The order of the 1s 2ℓ levels of charges −1, −1, +3 with masses 1, 1, ∞ in a plane

Particles 1, 2 and 3 have charges −1, −1, +3 and masses 1, 1, ∞, and move in a continuous plane, with 1/r potentials. The first two are identical, with spin ½. With ħ = 1,
H = p₁²/2 + p₂²/2 − 3/r₁ − 3/r₂ + 1/r₁₂,
where r₁ and r₂ are measured from particle 3.
Without the repulsion, the lowest ³S, the second ¹S, the lowest ³P and the lowest ¹P levels coincide, in the shell 1s 2ℓ. Here S means angular momentum 0 with even parity under reflection, and P angular momentum 1. The superscripts 1 and 3 mean symmetry and antisymmetry in the positions of 1 and 2. In all these sectors the continuum starts at E∞ = −18, the 1s energy of the pair (1, 3). Prove in which order the levels lie, by enclosing their binding energies B = E∞ − E.

Bounds and intervals are rounded outwards (lower ends down, upper ends up). So are the percentages, which come from the printed intervals.

First-order perturbation theory, which proves no order, starts from B = 2.000 and raises the energies by these amounts:
level | direct repulsion | exchange | B
³S | 1.172 | −0.124 | 0.952
¹S | 1.172 | 0.124 | 0.704
³P | 1.382 | −0.104 | 0.722
¹P | 1.382 | 0.104 | 0.514
It suggests the energy order ³S < ³P < ¹S < ¹P.

A proof needs an upper bound on one level to fall below a lower bound on another. Bazley's projection replaces 1/r₁₂ by the inverse of the matrix of r₁₂ on j hydrogenic states, which by Cauchy–Schwarz lowers every level. It bounds B for each level and for the next one of its sector:
level | j | B ≤ | next level's B ≤ | exponents of r₁, r₂ in its trial function
³S | 5 | 1.129 | 0.376 | (6, 2.3) (6.9, 6.9)
¹S | 7 | 1.105 | 0.372 | (6, 2.3) (12, 12)
³P | 5 | 0.997 | 0.351 | (6, 2.3) (6.9, 6.9)
¹P | 5 | 0.974 | 0.346 | (6, 2.3) (6.9, 6.9)

With ρ the bound on the next level, Temple's inequality E ≥ ⟨H⟩ − σ²/(ρ − ⟨H⟩) turns a function of small variance σ² into a lower bound, and Lehmann's method picks the best one. Rayleigh–Ritz gives the upper bound. The functions are those exponentials times angular factors and polynomials of degree up to Ω in r₁, r₂, r₁₂, with exact cusps. Some exponents were tuned beforehand with dozens of terms, which the times leave out. Brackets give the best interval for B so far, Bazley's bound included. A level is refined, up to Ω = 11 or 380 terms, only while its interval overlaps another's, and otherwise keeps its last one.
Ω = 2 (up to 5 terms, 0.05 s): ³S [0.965, 1.129], ¹S [0.710, 1.105], ³P [0.876, 0.997], ¹P [0.819, 0.974]. Nothing new is decided.
Ω = 3 (up to 15 terms, 0.1 s): ³S [1.050, 1.083], ¹S [0.922, 1.105], ³P [0.903, 0.997], ¹P [0.845, 0.952]. In energy, this puts ³S below ³P and ¹P.
Ω = 4 (up to 37 terms, 0.4 s): ³S [1.05401, 1.05462], ¹S [0.936, 1.065], ³P [0.9043, 0.9128], ¹P [0.8481, 0.8570]. In energy, this puts ¹S below ³P and ¹P; ³P below ¹P.
Ω = 5 (up to 44 terms, 0.2 s): ³S [1.054156, 1.054209], ¹S [0.9381, 0.9465]. In energy, this puts ³S below ¹S.

So the energies obey ³S < ¹S < ³P < ¹P. Between neighbours whose order is proved, B falls by 10 to 12% from ³S to ¹S, 2.6 to 4.5% from ¹S to ³P and 5.2 to 7.1% from ³P to ¹P. First order misplaces ³P below ¹S. Upper bounds on the energies alone would have put, for example, ¹P below ¹S at Ω = 2.